Raising a 2-RDM bound without knowing the answer: 5 electrons in 7 orbitals of BeAs at 3.00 Å

BeAs, with its nuclei 3.00 Å apart along z. We keep 5 electrons in 7 atom-centred combinations of ROHF/def2-TZVP orbitals of the doublet, and freeze the other 32. They are 1 = s(Be), 2 = p(As→Be), 3 = px(As), 4 = py(As), 5 = py(Be), 6 = px(Be), 7 = pz(Be).

H = Σ h_pq E_pq + ½ Σ (pq|rs)(E_pq E_rs − δ_qr E_ps), where E_pq = a_p†a_q + b_p†b_q, and a and b annihilate up and down electrons. Our bounds are for this finite model, defined by these rounded integrals, with h_pq = h_qp, (pq|rs) = (qp|rs) = (rs|pq) and all others zero. All energies are in millihartree.
h11 = −1190, h22 = −1379, h33 = −1342, h44 = −1349, h55 = −1014, h66 = −1014, h77 = −1032, h12 = −49, h17 = −101, h27 = −77, h36 = −21, h45 = −21
(11|11) = 364, (11|22) = 187, (11|33) = 172, (11|44) = 172, (11|55) = 351, (11|66) = 351, (11|77) = 355, (22|22) = 405, (22|33) = 348, (22|44) = 351, (22|55) = 172, (22|66) = 172, (22|77) = 186, (33|33) = 378, (33|44) = 339, (33|55) = 160, (33|66) = 162, (33|77) = 170, (44|44) = 389, (44|55) = 162, (44|66) = 160, (44|77) = 170, (55|55) = 368, (55|66) = 328, (55|77) = 334, (66|66) = 367, (66|77) = 334, (77|77) = 380
(12|12) = 3, (13|13) = 1, (14|14) = 1, (15|15) = 76, (16|16) = 76, (17|17) = 74, (23|23) = 23, (24|24) = 23, (25|25) = 1, (26|26) = 1, (27|27) = 3, (34|34) = 21, (36|36) = 1, (37|37) = 2, (45|45) = 1, (47|47) = 1, (56|56) = 20, (57|57) = 20, (67|67) = 20
(11|12) = 8, (11|17) = 18, (11|27) = −1, (11|36) = −3, (11|45) = −2, (22|12) = −10, (22|17) = 44, (22|27) = 5, (33|12) = −9, (33|17) = 35, (33|27) = 3, (33|36) = −1, (33|45) = −1, (44|12) = −10, (44|17) = 35, (44|27) = 3, (44|36) = −1, (44|45) = −1, (55|12) = 7, (55|17) = 6, (55|27) = −2, (55|36) = −3, (55|45) = −3, (66|12) = 7, (66|17) = 6, (66|27) = −2, (66|36) = −4, (66|45) = −2, (77|12) = 10, (77|17) = −5, (77|27) = −4, (77|36) = −3, (77|45) = −2
(12|27) = 2, (12|36) = 1, (12|45) = 1, (13|23) = −1, (13|67) = 2, (14|24) = −1, (14|57) = 2, (15|24) = 5, (15|25) = 1, (15|47) = 4, (15|57) = −1, (16|23) = 5, (16|26) = 1, (16|37) = 4, (16|67) = −1, (17|27) = 9, (17|36) = 4, (17|45) = 4, (23|26) = 1, (23|67) = 3, (24|25) = 1, (24|57) = 2, (27|36) = 1, (27|45) = 1, (34|56) = 1, (36|45) = 1

We want a good lower bound on the energy E of the lowest doublet, and will compare with a trial state only at the end. The variational 2-RDM (two-electron reduced density matrix) lower bound, or bootstrap, is a semidefinite program. Its unknowns are the one- and two-body moments (expectation values), and it minimizes ⟨H⟩ under conditions that the true state meets. The moments that it finds, the minimizer, need not be those of any state. They can be taken real, and averaged over spin rotations and the changes of orbitals' signs that leave H unchanged. For an open shell, averaging over rotations makes the program smaller but the bound weaker. We start with the sum rules ⟨N⟩ = 5, ⟨E_pq N⟩ = 5⟨E_pq⟩ and ⟨S²⟩ = ¾, and with ⟨O†O⟩ ≥ 0 for every O that removes two electrons (the P condition), adds two (Q) or moves one (G). At each step we try further conditions, going on to larger ones, up to a limit, if none gains much. We shortlist them by their results, and from that list keep the cheapest that gains at least three quarters as much as the best.

For orbital 1, say, α1 = a1†a1, β1 = b1†b1, α1′ = 1 − α1, n1 = E11, q1 = n1 − 1, S1 is its spin, and s1 projects on single occupation. Numbers are computed in floating point unless they are called proved. Proved bounds are rounded outwards. Unproved energies and gains can be off by 1 in their last digit, as we round them so that they add up. Working uses the printed numbers, an expectation value given without working uses the unrounded moments, and a 0 may be a small number rounded.

Step 1. P, Q and G give −4135.687. We show a few of the moments, rounded, in units of 10⁻⁴.
moment | meaning | minimizer
q1 | excess electrons in s(Be) | 3701
n7 | electrons in pz(Be) | 3619
n6 | electrons in px(Be) | 1195
q1q2 | excess electrons in s(Be) times excess electrons in p(As→Be) | −1769
q2q3 | excess electrons in p(As→Be) times excess electrons in px(As) | −919
q1q3 | excess electrons in s(Be) times excess electrons in px(As) | 914
S1·S2 | spin correlation of s(Be) and p(As→Be) | −3112
S1·S3 | spin correlation of s(Be) and px(As) | −2042
S3·S4 | spin correlation of px(As) and py(As) | 2042
E21 | an electron from s(Be) to p(As→Be) | 5256
E72 | an electron from p(As→Be) to pz(Be) | 3685
E21E63 | electrons from s(Be) to p(As→Be) and from px(As) to px(Be) | 2486

Erdahl's T2 condition is ⟨O†O + OO†⟩ ≥ 0 for any sum O of products of a creator followed by two annihilators. The three-body terms cancel. The negative eigenvalues of the whole T2 matrix, over spin orbitals, add up to −37844 in those units, with most weight on products of the orbitals 1†12 (4%), 1†14 (3%), 1†13 (3%) and 6†36 (2%).

To find the numbered tests, we scan thousands of simple inequalities at the minimizer, and pick a few that it breaks, favouring short ones with a large estimated gain.

(1) Let T = S2 + S3 + S4, the spin of p(As→Be), px(As) and py(As), and R = S − T. They must couple to spin ½, so T·S = ½(S² + T² − R²) is 0 if T² = 0, and otherwise has these ranges: T² = ¾, −¼ to ¾; T² = 2, −½ to 1; T² = 15/4, −¾ to 5/4. So 5 + T² − 7 T·S ≥ 0.
⟨T²⟩ = ⟨¾ s2 + ¾ s3 + ¾ s4 + 2 S2·S3 + 2 S2·S4 + 2 S3·S4⟩ = ¾(6845) + ¾(8987) + ¾(9289) + 2(825) + 2(838) + 2(2042) ≈ 26251
⟨T·R⟩ = ⟨S1·S2 + S2·S5 + S2·S6 + S2·S7 + S1·S3 + S3·S5 + S3·S6 + S3·S7 + S1·S4 + S4·S5 + S4·S6 + S4·S7⟩ = −3112 + (−141) + (−152) + (−1287) + (−2042) + (−385) + (−562) + (−1326) + (−2034) + (−250) + (−475) + (−1714) = −13480
With T·S = T² + T·R, ⟨5 + T² − 7 T·S⟩ = ⟨5 − 6 T² − 7 T·R⟩ = 50000 − 6(26251) − 7(−13480) = −13146, which is impossible.

(2) While s(Be) holds one electron, the other orbitals have spin 0 or 1, to make ½ in all. Then S1·S = ½(S² + S1² − (S − S1)²) is ¾ or −¼. So S1·S ≥ −¼ s1.
⟨S1·S⟩ = ⟨¾ s1 + S1·S2 + S1·S3 + S1·S4 + S1·S5 + S1·S6 + S1·S7⟩ = ¾(4907) + (−3112) + (−2042) + (−2034) + 101 + 146 + 460 ≈ −2801
⟨¼ s1 + S1·S⟩ = ¼(4907) + (−2801) ≈ −1574, which is impossible.

(3) X = α1 + α2 + α7 − 1 takes integer values, so X(X − 1) ≥ 0.
⟨½X(X − 1)⟩ = ⟨1 − α1 − α2 − α7 + α1α2 + α1α7 + α2α7⟩ = 10000 − 6851 − 4986 − 1809 + 1939 + 981 + 415 = −311, which is impossible.

T2′ extends T2 by letting each of its two squares add its own single annihilators, on any of the same orbitals, to O. Braces limit O to some orbitals. Three sets in braces give the orbitals for each of O's three factors. Doublet or quartet limits O to that spin. We can ask that a few orbitals have a positive reduced density matrix, with only the electron numbers and spins that the other orbitals can complete. Its higher moments are new unknowns, shared with any other condition on those orbitals.
A condition's cost is its number of Lagrange multipliers: one for an equation or inequality, and r(r + 1)/2 for each spin block with r rows, which makes 3724 for P, Q and G. Its least eigenvalue is that of its matrix at the current minimizer, in the moments' units, with a row for each distinct product of operators. Its gain is the rise in the bound when we add it and solve again. A density matrix has a row for each allowed state. Higher moments are chosen to make the least eigenvalue as large as possible, even where kept conditions share them.
To search for good orbitals for a type of condition, we estimate the gains of many choices, solve with up to three of the most promising, and list the best. Other candidates may just take the orbitals of a numbered test. In all we solve with 16 conditions, and list 11.
condition | cost | least eigenvalue | gain
(1) alone | 1 | – | 5.535
(2) alone | 1 | – | 1.958
(3) alone | 1 | – | 0.859
(2) for every choice of orbitals | 7 | – | 6.902
(1) for every choice of orbitals | 35 | – | 5.535
density matrix of {1,2,7} | 104 | −21 | 3.633
quartet T2 on {1,2,7}†{1,3,7}{2,3,7} | 171 | −216 | 1.878
quartet T2 on {1,2,3,7} | 300 | −259 | 2.199
density matrices of {1,2,3}, {1,2,4} and {1,2,7} | 312 | −34 | 5.775
T2′ on {1,2,7}†{1,2}{1,7} | 423 | −216 | 1.967
doublet T2 on {3,4,5,6}†{1,2,7}{1,2,7} | 666 | −323 | 1.125
We keep (1) alone, and the bound rises to −4130.152.

Step 2. The unit is now 10⁻³. From here on we mostly pick moments that have changed a lot, or that a test below depends on.
moment | meaning | last minimizer | minimizer
q1 | excess electrons in s(Be) | 370 | 378
S1·S3 | spin correlation of s(Be) and px(As) | −204 | −109
S3·S4 | spin correlation of px(As) and py(As) | 204 | 88
S3·S6 | spin correlation of px(As) and px(Be) | −56 | −73
E21 | an electron from s(Be) to p(As→Be) | 526 | 563

The negative eigenvalues of T2 add up to −3094, led by 1†12 (4%), 6†36 (3%), 1†14 (2%) and 1†13 (2%).

(4) The spin of px(Be) can't pair fully with px(As) and py(As) at once. They have spin j ≤ 1, and its product with a spin ½ is at least −(j + 1)/2. So S6·(S3 + S4) ≥ −s6.
⟨s6 + S3·S6 + S4·S6⟩ = 87 + (−73) + (−54) = −40, which is impossible.

(5) This tests the amplitude for moving an electron from px(As) to px(Be) with the T2 operators u = b6†a3a6, v = b3†a3a6 and w = b4†a4a6, writing (u,v) for ⟨u†v + vu†⟩.
(u,u) = ⟨α3α6β6′ + α3′α6′β6⟩ = ⟨β6 + α3α6 − α3β6 − α6β6⟩ = 67 + 2 − 51 − 23 = −5, which is already impossible
(v,v) = ⟨α3β3′α6 + α3′β3α6′⟩ = ⟨β3 − α3β3 + α3α6 − β3α6⟩ = 525 − 114 + 2 − 51 = 362
(w,w) = ⟨α4β4′α6 + α4′β4α6′⟩ = ⟨β4 − α4β4 + α4α6 − β4α6⟩ = 503 − 42 + 13 − 48 = 426
(u,v) = ⟨b6†b3 − b6†b3α3 − b6†b3α6⟩ = 125 − 72 − 4 = 49
(u,w) = ⟨−a4†b6†b4a3⟩ = −28
(v,w) = ⟨−a3†b4†b3a4⟩ = 58
For O = 11u − 2v + w, (O,O) = 121(−5) + 4(362) + 426 − 44(49) + 22(−28) − 4(58) = −1735, which is impossible.

(6) X = α1 + α2 + β6 + α7 − 1 takes integer values, so X(X − 1) ≥ 0.
⟨½X(X − 1)⟩ = ⟨1 − α1 − α2 − β6 − α7 + α1α2 + α1β6 + α1α7 + α2β6 + α2α7 + β6α7⟩ = 1000 − 689 − 499 − 67 − 166 + 206 + 19 + 88 + 40 + 45 + 3 = −20, which is impossible.

We solve with 14 conditions, and list 11.
condition | cost | least eigenvalue | gain
(6) alone | 1 | – | 0.307
(2) for every choice of orbitals | 7 | – | 1.367
T2 on {3,4,6}†{6}{3,4} | 99 | −14 | 0.147
density matrix of {3,4,6} | 104 | −1.6 | 0.406
(5) for every choice of orbitals | 210 | – | 0.257
quartet T2 on {1,2,4,7} | 300 | −29 | 1.543
density matrices of {1,2,4}, {1,2,7}, {3,4,5} and {3,4,6} | 416 | −2.5 | 3.876
T2′ on {1,2,7}†{1,2}{4,7} | 606 | −21 | 0.729
doublet T2 on {3,4,6}†{1,2}{1,2,6,7} | 666 | −14 | 0.165
quartet T2 on {1,3,6,7}†{1,3,6,7}{2,3,6,7} | 820 | −22 | 1.482
density matrix of {1,2,6,7} | 847 | −0.62 | 3.514
We keep the density matrices of {1,2,4}, {1,2,7}, {3,4,5} and {3,4,6}, and the bound rises to −4126.276.

Step 3. The unit is now 10⁻⁴.
moment | meaning | last minimizer | minimizer
S1·S3 | spin correlation of s(Be) and px(As) | −1092 | −2412
S2·S4 | spin correlation of p(As→Be) and py(As) | 364 | −420
S4·S7 | spin correlation of py(As) and pz(Be) | −1361 | −2048
E21 | an electron from s(Be) to p(As→Be) | 5630 | 5774
E72 | an electron from p(As→Be) to pz(Be) | 3606 | 3713

T1 is like T2, but for products of three annihilators. The negative eigenvalues of T1 add up to −3895, led by 122 (8%), 237 (8%), 112 (7%) and 126 (6%). Those of T2 add up to −23708, led by 1†13 (5%), 1†12 (4%), 6†16 (2%) and 1†23 (2%).

(7) Let T = S1 + S7, the spin of s(Be) and pz(Be), and R = S − T. They must couple to spin ½, so T·S = ½(S² + T² − R²) is 0 if T² = 0, and otherwise has these ranges: T² = ¾, −¼ to ¾; T² = 2, −½ to 1. So T² + 3 T·S ≥ 0.
⟨T²⟩ = ⟨¾ s1 + ¾ s7 + 2 S1·S7⟩ = ¾(4957) + ¾(3075) + 2(495) = 7014
⟨T·R⟩ = ⟨S1·S2 + S1·S3 + S1·S4 + S1·S5 + S1·S6 + S2·S7 + S3·S7 + S4·S7 + S5·S7 + S6·S7⟩ = −2549 + (−2412) + (−1510) + 85 + 157 + (−825) + (−946) + (−2048) + 3 + 17 = −10028
With T·S = T² + T·R, ⟨T² + 3 T·S⟩ = ⟨4 T² + 3 T·R⟩ = 4(7014) + 3(−10028) = −2028, which is impossible.

We solve with 18 conditions, and list 10.
condition | cost | least eigenvalue | gain
(7) alone | 1 | – | 1.189
quartet T2 on {1,2,3,7} | 300 | −317 | 0.626
density matrices of {1,2,3}, {1,3,6}, {1,4,5} and {2,4,7} | 416 | −25 | 1.535
density matrix of {1,2,6,7} | 847 | −3.0 | 0.993
T2′ on {1,2,3,6}†{1,3}{1,2,3} | 898 | −306 | 0.755
doublet T2 on {2,3,6}†{1,2,3}{1,2,3,6} | 1035 | −89 | 0.310
density matrices of {1,2,3,4} and {1,2,3,7} | 1694 | −13 | 4.822
T1 on {2,3,4}{1,2,3,4}{1,3,4,5,6,7} | 2398 | −315 | 0.918
T1 on {1,2,3,4,6,7} | 2695 | −314 | 0.838
T2 on {1,2,3,7}†{1,2,7}{1,3,6} | 2874 | −330 | 0.787
We keep the density matrices of {1,2,3,4} and {1,2,3,7}, and the bound rises to −4121.454.

Step 4. The unit is now 10⁻³.
moment | meaning | last minimizer | minimizer
s3 | px(As) singly occupied | 820 | 929
S2·S3 | spin correlation of p(As→Be) and px(As) | 55 | −103
S3·S7 | spin correlation of px(As) and pz(Be) | −95 | −165
S4·S7 | spin correlation of py(As) and pz(Be) | −205 | −212
E72 | an electron from p(As→Be) to pz(Be) | 371 | 410

The negative eigenvalues of T1 add up to −172, led by 116 (10%), 115 (10%), 445 (7%) and 336 (7%). Those of T2 add up to −1189, led by 7†47 (7%), 6†26 (4%), 7†37 (4%) and 6†16 (4%).

(8) While pz(Be) holds one electron, the other orbitals have spin 0 or 1, to make ½ in all. Then S7·S = ½(S² + S7² − (S − S7)²) is ¾ or −¼. So S7·S ≥ −¼ s7.
⟨S7·S⟩ = ⟨¾ s7 + S1·S7 + S2·S7 + S3·S7 + S4·S7 + S5·S7 + S6·S7⟩ = ¾(338) + 51 + (−89) + (−165) + (−212) + (−2) + (−1) = −164.5
⟨¼ s7 + S7·S⟩ = ¼(338) + (−164.5) = −80, which is impossible.

We solve with 16 conditions, and list 11.
condition | cost | least eigenvalue | gain
(8) alone | 1 | – | 1.699
(8) for every choice of orbitals | 7 | – | 1.704
quartet T2 on {1,2,3,6} | 300 | −9.2 | 0.263
density matrices of {1,2,3}, {1,3,6}, {1,4,5} and {2,4,7} | 416 | −0.24 | 0.821
doublet T2 on {1,2,5,6,7}†{4}{1,2,3,4,5,6} | 1540 | −11 | 0.069
doublet T2 on {1,2,4,5,7}†{1,2,4}{2,4,5} | 2485 | −14 | 0.465
T2′ on {1,3,6,7}†{1,2,3}{1,3,6} | 2511 | −9.1 | 0.543
quartet T2 on {1,3,4,5,6}†{1,3,4,5,6,7}{2,3,4,5,6,7} | 5565 | −12 | 0.819
all of T1 | 6958 | −13 | 1.303
quartet T2 | 10878 | −29 | 2.552
doublet T2 on {1,3,4,5,6,7}†{1,3,4,5,6}{1,3,4,5,6,7} | 22155 | −9.8 | 0.623
We keep quartet T2, and the bound rises to −4118.902.

Step 5. The unit is now 10⁻⁴.
moment | meaning | last minimizer | minimizer
n6 | electrons in px(Be) | 901 | 848
S4·S6 | spin correlation of py(As) and px(Be) | 33 | −98
S4·S7 | spin correlation of py(As) and pz(Be) | −2121 | −1751
E21 | an electron from s(Be) to p(As→Be) | 5461 | 5630
E72 | an electron from p(As→Be) to pz(Be) | 4105 | 4214

The negative eigenvalues of T2 add up to −1970, led by 1†44 (7%), 6†36 (4%), 5†45 (4%) and 6†16 (3%).

(9) Let T = S6 + S7, the spin of px(Be) and pz(Be), and R = S − T. They must couple to spin ½, so T·S = ½(S² + T² − R²) is 0 if T² = 0, and otherwise has these ranges: T² = ¾, −¼ to ¾; T² = 2, −½ to 1. So T² + 3 T·S ≥ 0.
⟨T²⟩ = ⟨¾ s6 + ¾ s7 + 2 S6·S7⟩ = ¾(483) + ¾(3511) + 2(−18) = 2959.5
⟨T·R⟩ = ⟨S1·S6 + S2·S6 + S3·S6 + S4·S6 + S5·S6 + S1·S7 + S2·S7 + S3·S7 + S4·S7 + S5·S7⟩ = 57 + (−98) + (−175) + (−98) + (−1) + 544 + (−930) + (−1677) + (−1751) + (−11) = −4140
With T·S = T² + T·R, ⟨T² + 3 T·S⟩ = ⟨4 T² + 3 T·R⟩ = 4(2959.5) + 3(−4140) = −582, which is impossible.

condition | cost | least eigenvalue | gain
(9) alone | 1 | – | 0.211
(8) for every choice of orbitals | 7 | – | 0.827
(9) for every choice of orbitals | 21 | – | 0.281
density matrices of {1,2,5}, {1,4,5}, {2,3,6} and {2,4,5} | 416 | −3.9 | 0.349
doublet T2 on {1,2,3,4,5,6}†{1,2,3,4}{1,2,3,4,5,6,7} | 28920 | −115 | 0.513
T2′ on {1,2,3,4,5,6,7}†{1,4,5,7}{1,2,5,6,7} | 31647 | −104 | 1.240
We keep T2′ on {1,2,3,4,5,6,7}†{1,4,5,7}{1,2,5,6,7}, and the bound rises to −4117.662.

We stop here, as the conditions' gains have become small next to their total so far.

How much is still missing? The bound has risen by 18.025, while the sum of T2's negative eigenvalues, in units of 10⁻³, has gone from −3784 to −107. But that sum can't see what T2 itself misses, so a small one doesn't mean a small gap. To know, we need an upper bound.
A configuration lists the number of electrons in each orbital. The upper bound comes from a trial state, here the lowest doublet eigenvector, at −4112.224. Its main configurations, with their weights rounded down, are 2111000 37.3%, 1111001 30.0%, 1211000 13.7%, 2011001 6.0%, 0211001 4.1%, 0111002 2.0%. So the gap was 23.463 and is now 5.438, with 77% of it closed.

These five additions cost 44636. Leaving out each addition in turn would lose 0.000, 0.282, 2.145, 1.584 and 1.240. So (1) could now be dropped. For comparison, P, Q and G would leave 20.236 with all of T1 at a cost of 6958, or 2.801 with all of T2′ at a cost of 74781.

For the member of the multiplet with Sz = S, which S₊ annihilates, instead of the average over rotations, P, Q and G alone would cost 10675 and leave an energy gap of 11.218.

For the conditions that we kept, the Lagrange multipliers write H as a constant plus terms with nonnegative expectation values (a sum-of-squares certificate, too long to print). Rounding them and the trial state, checking in exact arithmetic and rounding the result outwards proves −4117.663 ≤ E ≤ −4112.224.
Evaluating the certificate in the trial state shows where the remaining gap is, rounded so as to add up: 0.502 in P, 0.414 in Q, 0.787 in G, 0.150 in the density matrices of {1,2,4}, {1,2,7}, {3,4,5} and {3,4,6}, 0.975 in the density matrices of {1,2,3,4} and {1,2,3,7}, 1.422 in quartet T2 and 1.188 in T2′ on {1,2,3,4,5,6,7}†{1,4,5,7}{1,2,5,6,7}. The other condition has under 0.001.